From DQG towards DQG+T1+T2, one inequality at a time: BeH₃⁻, (6e, 7o)

The model geometry is planar D3h, with these bond lengths in Å: each Be–H 1.43. H is the Coulomb Hamiltonian of 6 electrons in the 7 natural orbitals of a ¹A₁ CASSCF/cc-pVDZ solution, with 1 inner orbital (1 a₁) kept full. This finite model is defined by its integrals in double precision, and its lower bounds say nothing about the continuum.

Orbitals (C2v labels; main atomic weights):
1 (a₁): σ(Be–H); H1 1s 39%, Be 2s 39%
2 (b₂): σ(Be–H2, Be–H3); H2/H3 1s 85%, Be 2p 15%
3 (a₁): σ(Be–H); H2/H3 1s 46%, H1 1s 37%
4 (a₁): σ*(Be–H); Be 2s 55%, H2/H3 1s 26%
5 (a₁): σ*(Be–H1); Be 2p 77%, H1 1s 9%
6 (b₂): on Be; Be 2p 77%, H2/H3 1s 14%
7 (b₁): Be 2pπ

The determinant Φ with occupations |2220000⟩ lies at −16.3354 hartree. E is H's lowest singlet eigenvalue, in millihartree (mEh) from there, and −E will be called the correlation energy. Starting from the DQG lower bound, how much does each short violated inequality of type T1 or T2 buy?

Energy bounds are rounded outwards (lower ones down, upper ones up). The gaps and percentages that follow come from the printed numbers.

⟨H⟩ is linear in the one- and two-electron density matrices (the moments), so its minimum under conditions that every state obeys is a lower bound, here certified in interval arithmetic. The minimizing moments are called the optimum. With annihilators a, occupations n = a†a and their total N, ⟨B†B⟩ ≥ 0 for any linear combination B of monomials aa (D), a†a† (Q) or a†a (G). For aaa (T1) or a†aa (T2), the three-electron terms cancel in ⟨B†B + BB†⟩ ≥ 0. The moments are spin-invariant, and obey the sum rules ⟨X(N − 6)⟩ = ⟨XS_z⟩ = 0 for X = 1 or a†a.

Full CI (152 ¹A₁ functions) gives a state Ψ with the leading weights |2220000⟩ 0.970, |1211100⟩ 0.0046, |2111010⟩ 0.0040, |2020020⟩ 0.0026, |1121010⟩ 0.0023, |2110110⟩ 0.0020 and occupations 1.984, 1.978, 1.977, 0.023, 0.017, 0.017, 0.005. Ψ proves E ≤ −40.9373 and is numerically exact, so a lower bound's gap to that is its own slack. DQG gives E ≥ −45.06, a gap of 10% of the correlation energy, and DQG+T1+T2 gives E ≥ −40.9697 (0.079%, in 1.4 s). Each step below finds a few monomials that expose a violation in the last optimum, imposes the condition on all their combinations (a small block of its matrix), and minimizes again. Progress is given as a share of the way from DQG to DQG+T1+T2. Moments are uncertified, and those of the DQG optimum include the occupations 1.980, 1.976, 1.976, 0.023, 0.019, 0.019, 0.007.

Step 1. The optimum violates T2 on orbitals 1 [σ(Be–H)], 2 [σ(Be–H2, Be–H3)], 3 [σ(Be–H)], 4 [σ*(Be–H)] and 6 [on Be]. Take B₁ = a†₄↓a₂↑a₁↑, B₂ = a†₁↓a₆↑a₃↑ and B₃ = a†₃↓a₆↑a₁↑, with {B₁†, B₂} = 0 (braces are anticommutators).
rounded mean of | Ψ | DQG
{B₁†, B₁} = n₁↑n₂↑(1−n₄↓) + (1−n₁↑)(1−n₂↑)n₄↓ = n₄↓ + n₁↑n₂↑ − n₁↑n₄↓ − n₂↑n₄↓ | 0.9771 | 0.9835
{B₂†, B₂} = (1−n₁↓)n₃↑n₆↑ + n₁↓(1−n₃↑)(1−n₆↑) | 0.0065 | 0.0069
{B₃†, B₃} = n₁↑(1−n₃↓)n₆↑ + (1−n₁↑)n₃↓(1−n₆↑) | 0.0059 | 0.0017
{B₁†, B₃} = [n₁↑ + (1−n₁↑)]a†₂↑a†₃↓a₆↑a₄↓ = a†₂↑a†₃↓a₆↑a₄↓ | −0.0318 | −0.0350
{B₂†, B₃} = −[n₆↑ + (1−n₆↑)]a†₃↑a†₃↓a₁↓a₁↑ = −a†₃↑a†₃↓a₁↓a₁↑ | −0.0040 | −0.0039
For B = B₁ + 8B₂ + 17B₃, the last column gives ⟨B†B + BB†⟩ = 0.9835 + 64×0.0069 + 289×0.0017 − 34×0.0350 − 272×0.0039 = −0.3344, against 0.9290 in Ψ. Then E ≥ −45.02, up by 0.04, and 1.0% of the way.

Step 2. The optimum violates T1 on orbitals 1, 3 [σ(Be–H)], 4 [σ*(Be–H)] and 5 [σ*(Be–H1)]. Take B₁ = a₄↓a₃↑a₁↑ and B₂ = a₅↓a₃↑a₁↑.
rounded mean of | Ψ | after step 1
{B₁†, B₁} = n₁↑n₃↑n₄↓ + (1−n₁↑)(1−n₃↑)(1−n₄↓) = 1 − n₁↑ − n₃↑ − n₄↓ + n₁↑n₃↑ + n₁↑n₄↓ + n₃↑n₄↓ | 0.0040 | 0.0039
{B₂†, B₂} = n₁↑n₃↑n₅↓ + (1−n₁↑)(1−n₃↑)(1−n₅↓) | 0.0015 | 0.0004
{B₁†, B₂} = [n₁↑n₃↑ − (1−n₁↑)(1−n₃↑)]a†₄↓a₅↓ = −(1 − n₁↑ − n₃↑)a†₄↓a₅↓ | −0.0023 | −0.0022
In the last column the cross term's size exceeds the Cauchy–Schwarz limit √(0.0039×0.0004) = 0.0012. For B = B₁ + 2B₂, ⟨B†B + BB†⟩ = 0.0039 + 4×0.0004 − 4×0.0022 = −0.0033, against 0.0008 in Ψ. Then E ≥ −45.01, up by 0.01, and 1.2% of the way.

Step 3. The optimum violates T2 on orbitals 1 [σ(Be–H)], 2 [σ(Be–H2, Be–H3)] and 3 [σ(Be–H)]. Take B₁ = a†₂↓a₂↑a₁↑ and B₂ = a†₁↓a₃↑a₁↑.
rounded mean of | Ψ | after step 2
{B₁†, B₁} = n₁↑n₂↑(1−n₂↓) + (1−n₁↑)(1−n₂↑)n₂↓ = n₂↓ + n₁↑n₂↑ − n₁↑n₂↓ − n₂↑n₂↓ | 0.0030 | 0.0022
{B₂†, B₂} = n₁↑(1−n₁↓)n₃↑ + (1−n₁↑)n₁↓(1−n₃↑) | 0.0013 | −0.0001
{B₁†, B₂} = −[n₁↑ + (1−n₁↑)]a†₁↓a†₂↑a₃↑a₂↓ = −a†₁↓a†₂↑a₃↑a₂↓ | −0.0019 | −0.0012
The last column's −0.0001 for B₂ is already impossible, and the cross term makes it worse. For B = B₁ + 2B₂, ⟨B†B + BB†⟩ = 0.0022 − 4×0.0001 − 4×0.0012 = −0.0030, against 0.0006 in Ψ. Then E ≥ −44.98, up by 0.03, and 2.0% of the way.

Step 4. The optimum violates T1 on orbitals 3 [σ(Be–H)], 4 [σ*(Be–H)] and 5 [σ*(Be–H1)]. Take B₁ = a₄↓a₄↑a₃↑, B₂ = a₅↓a₅↑a₃↑ and B₃ = a₅↑a₄↑a₃↓.
rounded mean of | Ψ | after step 3
{B₁†, B₁} = n₃↑n₄↑n₄↓ + (1−n₃↑)(1−n₄↑)(1−n₄↓) = 1 − n₃↑ − n₄↑ − n₄↓ + n₃↑n₄↑ + n₃↑n₄↓ + n₄↑n₄↓ | 0.0079 | 0.0059
{B₂†, B₂} = n₃↑n₅↑n₅↓ + (1−n₃↑)(1−n₅↑)(1−n₅↓) | 0.0074 | 0.0034
{B₃†, B₃} = n₃↓n₄↑n₅↑ + (1−n₃↓)(1−n₄↑)(1−n₅↑) | 0.0033 | 0.0002
{B₁†, B₂} = [n₃↑ + (1−n₃↑)]a†₄↑a†₄↓a₅↓a₅↑ = a†₄↑a†₄↓a₅↓a₅↑ | 0.0038 | 0.0037
{B₁†, B₃} = [n₄↑ + (1−n₄↑)]a†₃↑a†₄↓a₅↑a₃↓ = a†₃↑a†₄↓a₅↑a₃↓ | −0.0003 | −0.0011
{B₂†, B₃} = −[n₅↑ + (1−n₅↑)]a†₃↑a†₅↓a₄↑a₃↓ = −a†₃↑a†₅↓a₄↑a₃↓ | 0.0003 | 0.0011
For B = B₁ − B₂ + B₃, the last column gives ⟨B†B + BB†⟩ = 0.0059 + 0.0034 + 0.0002 − 2×0.0037 − 2×0.0011 − 2×0.0011 = −0.0023, against 0.0098 in Ψ. Then E ≥ −44.97, up by 0.01, and 2.2% of the way.

Step 5. The optimum violates T1 on orbitals 1 [σ(Be–H)], 2 [σ(Be–H2, Be–H3)], 3 [σ(Be–H)], 4 [σ*(Be–H)] and 6 [on Be]. Take B₁ = a₆↓a₃↑a₁↑, B₂ = a₄↓a₂↑a₁↑ and B₃ = a₄↓a₃↑a₂↑.
rounded mean of | Ψ | after step 4
{B₁†, B₁} = n₁↑n₃↑n₆↓ + (1−n₁↑)(1−n₃↑)(1−n₆↓) = 1 − n₁↑ − n₃↑ − n₆↓ + n₁↑n₃↑ + n₁↑n₆↓ + n₃↑n₆↓ | 0.0051 | 0.0048
{B₂†, B₂} = n₁↑n₂↑n₄↓ + (1−n₁↑)(1−n₂↑)(1−n₄↓) | 0.0040 | 0.0029
{B₃†, B₃} = n₂↑n₃↑n₄↓ + (1−n₂↑)(1−n₃↑)(1−n₄↓) | 0.0034 | 0.0026
{B₁†, B₂} = [n₁↑ + (1−n₁↑)]a†₃↑a†₆↓a₄↓a₂↑ = a†₃↑a†₆↓a₄↓a₂↑ | 0.0029 | 0.0022
{B₁†, B₃} = [n₃↑ + (1−n₃↑)]a†₁↑a†₆↓a₄↓a₂↑ = a†₁↑a†₆↓a₄↓a₂↑ | 0.0027 | 0.0032
{B₂†, B₃} = −[n₂↑n₄↓ − (1−n₂↑)(1−n₄↓)]a†₁↑a₃↑ = (1 − n₂↑ − n₄↓)a†₁↑a₃↑ | −0.0004 | −0.0009
For B = B₁ − B₂ − B₃, the last column gives ⟨B†B + BB†⟩ = 0.0048 + 0.0029 + 0.0026 − 2×0.0022 − 2×0.0032 − 2×0.0009 = −0.0023, against 0.0005 in Ψ. Then E ≥ −44.94, up by 0.03, and 2.9% of the way.

Step 6. The optimum violates T2 on orbitals 3 [σ(Be–H)], 4 [σ*(Be–H)], 5 [σ*(Be–H1)] and 6 [on Be]. Take B₁ = a†₄↓a₆↑a₅↑, B₂ = a†₅↓a₆↑a₄↑ and B₃ = a†₃↓a₆↑a₃↑.
rounded mean of | Ψ | after step 5
{B₁†, B₁} = (1−n₄↓)n₅↑n₆↑ + n₄↓(1−n₅↑)(1−n₆↑) = n₄↓ − n₄↓n₅↑ − n₄↓n₆↑ + n₅↑n₆↑ | 0.0049 | 0.0036
{B₂†, B₂} = n₄↑(1−n₅↓)n₆↑ + (1−n₄↑)n₅↓(1−n₆↑) | 0.0039 | 0.0033
{B₃†, B₃} = n₃↑(1−n₃↓)n₆↑ + (1−n₃↑)n₃↓(1−n₆↑) | 0.0057 | 0.0019
{B₁†, B₂} = −[n₆↑ + (1−n₆↑)]a†₅↑a†₅↓a₄↓a₄↑ = −a†₅↑a†₅↓a₄↓a₄↑ | −0.0038 | −0.0033
{B₁†, B₃} = [n₆↑ + (1−n₆↑)]a†₃↓a†₅↑a₄↓a₃↑ = a†₃↓a†₅↑a₄↓a₃↑ | −0.0003 | −0.0011
{B₂†, B₃} = [n₆↑ + (1−n₆↑)]a†₃↓a†₄↑a₅↓a₃↑ = a†₃↓a†₄↑a₅↓a₃↑ | −0.0003 | −0.0011
For B = B₁ + B₂ + B₃, the last column gives ⟨B†B + BB†⟩ = 0.0036 + 0.0033 + 0.0019 − 2×0.0033 − 2×0.0011 − 2×0.0011 = −0.0022, against 0.0057 in Ψ. Then E ≥ −44.91, up by 0.03, and 3.7% of the way.

Step 7. The optimum violates T1 on orbitals 1 [σ(Be–H)], 2 [σ(Be–H2, Be–H3)], 3 [σ(Be–H)], 4 [σ*(Be–H)], 5 [σ*(Be–H1)] and 6 [on Be]. Take B₁ = a₄↓a₃↑a₁↑, B₂ = a₅↓a₃↑a₁↑ and B₃ = a₆↓a₂↑a₁↑.
rounded mean of | Ψ | after step 6
{B₁†, B₁} = n₁↑n₃↑n₄↓ + (1−n₁↑)(1−n₃↑)(1−n₄↓) = 1 − n₁↑ − n₃↑ − n₄↓ + n₁↑n₃↑ + n₁↑n₄↓ + n₃↑n₄↓ | 0.0040 | 0.0043
{B₂†, B₂} = n₁↑n₃↑n₅↓ + (1−n₁↑)(1−n₃↑)(1−n₅↓) | 0.0015 | 0.0009
{B₃†, B₃} = n₁↑n₂↑n₆↓ + (1−n₁↑)(1−n₂↑)(1−n₆↓) | 0.0022 | 0.0009
{B₁†, B₂} = [n₁↑n₃↑ − (1−n₁↑)(1−n₃↑)]a†₄↓a₅↓ = −(1 − n₁↑ − n₃↑)a†₄↓a₅↓ | −0.0023 | −0.0020
{B₁†, B₃} = [n₁↑ + (1−n₁↑)]a†₃↑a†₄↓a₆↓a₂↑ = a†₃↑a†₄↓a₆↓a₂↑ | 0.0028 | 0.0020
{B₂†, B₃} = [n₁↑ + (1−n₁↑)]a†₃↑a†₅↓a₆↓a₂↑ = a†₃↑a†₅↓a₆↓a₂↑ | −0.0016 | 0.0001
For B = B₁ + B₂ − B₃, the last column gives ⟨B†B + BB†⟩ = 0.0043 + 0.0009 + 0.0009 − 2×0.0020 − 2×0.0020 − 2×0.0001 = −0.0021, against 0.0007 in Ψ. Then E ≥ −44.86, up by 0.05, and 4.9% of the way.

Step 8. The optimum violates T1 on orbitals 2 [σ(Be–H2, Be–H3)], 3 [σ(Be–H)], 4 [σ*(Be–H)], 5 [σ*(Be–H1)] and 6 [on Be]. Take B₁ = a₆↑a₅↑a₂↑ and B₂ = a₅↑a₄↑a₃↑.
rounded mean of | Ψ | after step 7
{B₁†, B₁} = n₂↑n₅↑n₆↑ + (1−n₂↑)(1−n₅↑)(1−n₆↑) = 1 − n₂↑ − n₅↑ − n₆↑ + n₂↑n₅↑ + n₂↑n₆↑ + n₅↑n₆↑ | 0.00439 | 0.00236
{B₂†, B₂} = n₃↑n₄↑n₅↑ + (1−n₃↑)(1−n₄↑)(1−n₅↑) | 0.00355 | 0.00194
{B₁†, B₂} = −[n₅↑ + (1−n₅↑)]a†₂↑a†₆↑a₄↑a₃↑ = −a†₂↑a†₆↑a₄↑a₃↑ | −0.00308 | −0.00253
In the last column the cross term's size exceeds the Cauchy–Schwarz limit √(0.00236×0.00194) = 0.00214. For B = B₁ + B₂, ⟨B†B + BB†⟩ = 0.00236 + 0.00194 − 2×0.00253 = −0.00076, against 0.00178 in Ψ. Then E ≥ −44.84, up by 0.02, and 5.4% of the way.

Some later steps, taken in the same way:
step | type | the block's lowest eigenvalue | E ≥ | of the way | gap over −E
10 | T2 | −0.00071 | −44.80 | 6.4% | 9.4%
15 | T2 | −0.00043 | −44.68 | 9.3% | 9.1%
20 | T2 | −0.00037 | −44.56 | 12% | 8.8%
30 | T2 | −0.00023 | −44.20 | 21% | 8.0%
40 | T2 | −0.00044 | −44.09 | 24% | 7.7%

At step 10, withdrawing the block of step 1, 2, 3, 4, 5, 6, 7 or 8 would cost 0.04, under 0.01, 0.04, under 0.01, 0.03, 0.05, 0.06 or 0.01 mEh. After step 40, the whole matrices still have an eigenvalue of −0.0030 in T1 and −0.0044 in T2.